Density-matrix bounds for Mg₂O as the Mg1–O bond stretches, (8e, 8o)

The model geometry is linear, with these bond lengths in Å: each Mg–O 1.81. From there Mg1–O is set to r = 1.5, 1.81, 2.2, 2.6, 3.1, 3.6 and 4.5 Å, the pieces moving rigidly. At each point H is the Coulomb Hamiltonian of 8 electrons in the 8 natural orbitals of a ¹A₁ CASSCF/def2-SVP solution, with 12 inner orbitals (8 a₁, 2 b₁, 2 b₂) kept full. This finite model is defined by its integrals in double precision, and its lower bounds say nothing about the continuum.

Orbitals at 1.81 Å (C2v labels; main atomic weights; outer means beyond the valence shells):
1 (a₁): σ on O; O 2p 84%
2 (b₁), 3 (b₂): O 2pπ
4 (a₁): nonbonding σ; Mg2 3s 39%, Mg1 3s 38%
5 (a₁): σ*(Mg–O); Mg2 3s 37%, Mg1 3s 37%
6 (b₁), 7 (b₂): partly outer O pπ
8 (a₁): σ*(Mg–O); Mg1 3p 39%, Mg2 3p 15%, non-valence 28%

E(r) is H's lowest singlet eigenvalue, in millihartree (mEh) from −473.841 hartree. The correlation energy will mean its depth below the restricted Hartree–Fock solution of H that is reached from Φ, the closed-shell determinant of these orbitals with most weight in that state. How do the lower bounds hold up along this path, and do MP2 or coupled cluster fall below them?

Energy bounds are rounded outwards (lower ones down, upper ones up), and MP2, CCSD and CCSD(T) energies towards E. The bounds' gaps, and the percentages that follow, come from the printed numbers.

⟨H⟩ is linear in the one- and two-electron density matrices (the moments), so its minimum under conditions that every state obeys is a lower bound, here certified in interval arithmetic. The minimizing moments are called the optimum. With annihilators a, occupations n = a†a and their total N, ⟨B†B⟩ ≥ 0 for any linear combination B of monomials aa (D), a†a† (Q) or a†a (G). For aaa (T1) or a†aa (T2), the three-electron terms cancel in ⟨B†B + BB†⟩ ≥ 0. The moments are spin-invariant, and obey the sum rules ⟨X(N − 8)⟩ = ⟨XS_z⟩ = 0 for X = 1 or a†a.

Full CI gives the trial state Ψ (¹A₁), which is numerically exact, so the gaps below are the lower bounds' own slack.
r | natural occupations | weight of Φ | correlation energy | E ≤
1.5 Å | 1.98 1.97 1.97 1.22 0.79 0.03 0.03 0.02 | 0.58 | 180 | −127.042
1.81 Å | 1.97 1.97 1.97 1.21 0.80 0.03 0.03 0.02 | 0.58 | 189 | −188.943
2.2 Å | 1.97 1.96 1.96 1.22 0.79 0.04 0.04 0.03 | 0.58 | 196 | −159.894
2.6 Å | 1.96 1.96 1.96 1.28 0.72 0.04 0.04 0.04 | 0.60 | 192 | −111.390
3.1 Å | 1.96 1.96 1.93 1.67 0.34 0.06 0.04 0.04 | 0.77 | 162 | −64.485
3.6 Å | 1.96 1.96 1.93 1.75 0.25 0.07 0.04 0.04 | 0.82 | 164 | −56.477
4.5 Å | 1.96 1.96 1.93 1.73 0.27 0.07 0.04 0.04 | 0.81 | 168 | −53.970

Lower bounds, with each gap as a share of the correlation energy:
r | DQ | DQG | DQG+T1 | DQG+T1+T2
1.5 Å | −827 (389%) | −131.06 (2.2%) | −129.22 (1.2%) | −127.404 (0.20%)
1.81 Å | −923 (388%) | −192.85 (2.1%) | −191.25 (1.2%) | −189.346 (0.21%)
2.2 Å | −1026 (442%) | −165.42 (2.8%) | −162.88 (1.5%) | −160.442 (0.28%)
2.6 Å | −1063 (496%) | −119.27 (4.1%) | −115.20 (2.0%) | −112.086 (0.36%)
3.1 Å | −1070 (621%) | −81.22 (10%) | −71.72 (4.5%) | −65.561 (0.66%)
3.6 Å | −1119 (648%) | −68.22 (7.2%) | −62.99 (4.0%) | −57.329 (0.52%)
4.5 Å | −1216 (692%) | −64.12 (6.0%) | −59.67 (3.4%) | −54.709 (0.44%)
mean seconds | 0.09 | 0.2 | 0.4 | 2.4

Next is the DQG optimum, uncertified. An eigenvalue is the least value of a condition's mean square over B with coefficients of norm 1 (– if above −10⁻⁵).
r | DQG gap | largest difference from Ψ's occupations | T1 eigenvalue | T2 eigenvalue | gap closed by T1
1.5 Å | 4.018 | 0.0059 | −0.0068 | −0.0086 | 46%
1.81 Å | 3.907 | 0.0049 | −0.0069 | −0.0083 | 41%
2.2 Å | 5.526 | 0.014 | −0.0084 | −0.012 | 46%
2.6 Å | 7.88 | 0.031 | −0.011 | −0.016 | 52%
3.1 Å | 16.735 | 0.087 | −0.018 | −0.027 | 57%
3.6 Å | 11.743 | 0.049 | −0.016 | −0.024 | 45%
4.5 Å | 10.15 | 0.034 | −0.023 | −0.045 | 44%

At 1.81 Å, Ψ has the leading weights |22220000⟩ 0.577, |22202000⟩ 0.380, |21120110⟩ 0.0056 (digits are occupations of that point's natural orbitals, in order). The DQG optimum violates T1, for example on orbitals 4 [nonbonding σ], 5 [σ*(Mg–O)] and 6 [partly outer O pπ]. For B = a₆↓a₅↑a₄↑ (braces are anticommutators), {B†, B} = n₄↑n₅↑n₆↓ + (1−n₄↑)(1−n₅↑)(1−n₆↓) = 1 − n₄↑ − n₅↑ − n₆↓ + n₄↑n₅↑ + n₄↑n₆↓ + n₅↑n₆↓ has the mean 0.001 in Ψ, but −0.003 in that optimum. Alone, this inequality gives E ≥ −192.76, closing 2.3% of the gap.

That optimum also violates T2, for example on orbitals 2 [O 2pπ], 4 [nonbonding σ] and 5 [σ*(Mg–O)]. For B = a†₂↓a₅↑a₄↑, {B†, B} = (1−n₂↓)n₄↑n₅↑ + n₂↓(1−n₄↑)(1−n₅↑) = n₂↓ − n₂↓n₄↑ − n₂↓n₅↑ + n₄↑n₅↑ has the mean 0.001 in Ψ, but −0.003 in that optimum. Alone, this inequality gives E ≥ −192.79, closing 1.5% of the gap.

At 3.1 Å, where the DQG gap is largest in mEh, Ψ has the leading weights |22220000⟩ 0.774, |22202000⟩ 0.137, |22111100⟩ 0.029. The DQG optimum violates T1, for example on orbitals 3 [σ(Mg1–O)], 5 [σ*(Mg2–O)] and 6 [Mg1 3pσ]. For B = a₆↑a₅↑a₃↑, {B†, B} = n₃↑n₅↑n₆↑ + (1−n₃↑)(1−n₅↑)(1−n₆↑) = 1 − n₃↑ − n₅↑ − n₆↑ + n₃↑n₅↑ + n₃↑n₆↑ + n₅↑n₆↑ has the mean 0.001 in Ψ, but −0.012 in that optimum. Alone, this inequality gives E ≥ −80.82, closing 2.4% of the gap.

That optimum also violates T2, for example on orbitals 3 [σ(Mg1–O)], 4 [mixed σ] and 5 [σ*(Mg2–O)]. Take B₁ = a†₄↑a₅↑a₃↑ and B₂ = a†₃↓a₅↑a₄↓.
rounded mean of | Ψ | DQG
{B₁†, B₁} = n₃↑(1−n₄↑)n₅↑ + (1−n₃↑)n₄↑(1−n₅↑) = n₄↑ − n₃↑n₄↑ + n₃↑n₅↑ − n₄↑n₅↑ | 0.159 | 0.134
{B₂†, B₂} = (1−n₃↓)n₄↓n₅↑ + n₃↓(1−n₄↓)(1−n₅↑) | 0.016 | 0.001
{B₁†, B₂} = [n₅↑ + (1−n₅↑)]a†₃↑a†₃↓a₄↓a₄↑ = a†₃↑a†₃↓a₄↓a₄↑ | 0.023 | 0.036
In the last column the cross term's size exceeds the Cauchy–Schwarz limit √(0.134×0.001) = 0.012. For B = B₁ − 3B₂, ⟨B†B + BB†⟩ = 0.134 + 9×0.001 − 6×0.036 = −0.073, against 0.165 in Ψ. Alone, this 2×2 block gives E ≥ −81.12, closing 0.6% of the gap.

At 4.5 Å, Ψ has the leading weights |22220000⟩ 0.807, |22202000⟩ 0.114, |22020200⟩ 0.030. The DQG optimum violates T1, for example on orbitals 3 [Mg1 3sσ], 4 [σ(Mg2–O)] and 5 [σ*(Mg2–O)]. Take B₁ = a₄↓a₄↑a₃↑ and B₂ = a₅↓a₅↑a₃↑.
rounded mean of | Ψ | DQG
{B₁†, B₁} = n₃↑n₄↑n₄↓ + (1−n₃↑)(1−n₄↑)(1−n₄↓) = 1 − n₃↑ − n₄↑ − n₄↓ + n₃↑n₄↑ + n₃↑n₄↓ + n₄↑n₄↓ | 0.832 | 0.883
{B₂†, B₂} = n₃↑n₅↑n₅↓ + (1−n₃↑)(1−n₅↑)(1−n₅↓) | 0.151 | 0.097
{B₁†, B₂} = [n₃↑ + (1−n₃↑)]a†₄↑a†₄↓a₅↓a₅↑ = a†₄↑a†₄↓a₅↓a₅↑ | −0.324 | −0.324
In the last column the cross term's size exceeds the Cauchy–Schwarz limit √(0.883×0.097) = 0.293. For B = B₁ + 3B₂, ⟨B†B + BB†⟩ = 0.883 + 9×0.097 − 6×0.324 = −0.188, against 0.247 in Ψ. Alone, this 2×2 block, the better of two tried, gives E ≥ −64.09, closing 0.3% of the gap.

MP2, CCSD (iterated from the CISD amplitudes) and CCSD(T) are floating-point values for the same H, on the restricted Hartree–Fock solution that Φ relaxes to. A value below a lower bound is marked with the first rung that shows it. A ? means that the printed bounds do not decide. Unmarked values lie above E.
r | HOMO–LUMO gap (hartree) | MP2 | CCSD | CCSD(T)
1.5 Å | 0.12 | −89.0 | −124.4 | −127.54 < DQG+T1+T2
1.81 Å | 0.12 | −155.7 | −185.7 | −189.80 < DQG+T1+T2
2.2 Å | 0.12 | −130.9 | −155.3 | −161.27 < DQG+T1+T2
2.6 Å | 0.12 | −90.6 | −105.0 | −113.39 < DQG+T1+T2
3.1 Å | 0.16 | −64.572 ? | −59.1 | −63.38
3.6 Å | 0.23 | −61.1 < DQG+T1+T2 | −52.1 | −54.2
4.5 Å | 0.25 | −57.5 < DQG+T1+T2 | −49.9 | −51.7
CCSD(T) is below this H's exact energy at 1.5 Å, 1.81 Å, 2.2 Å and 2.6 Å, at 2.6 Å by at least −112.086 − (−113.39) = 1.304 mEh (0.68% of the correlation energy). MP2 is below this H's exact energy at 3.6 Å and 4.5 Å, at 3.6 Å by at least −57.329 − (−61.1) = 3.771 mEh (2.3% of the correlation energy).

One point's lower bound and another's upper bound enclose E(4.5 Å) − E(1.81 Å), which the trial energies put at 134.973.
conditions | at least | at most | width over that
DQG | −64.12 − (−188.943) = 124.823 | −53.970 − (−192.85) = 138.88 | 10%
DQG+T1 | −59.67 − (−188.943) = 129.273 | −53.970 − (−191.25) = 137.28 | 5.9%
DQG+T1+T2 | −54.709 − (−188.943) = 134.234 | −53.970 − (−189.346) = 135.376 | 0.85%
DQG proves that 1.81 Å is the lowest of these points in this orbital space, whereas DQ cannot rule out 1.5 Å, 2.2 Å, 2.6 Å, 3.1 Å, 3.6 Å or 4.5 Å.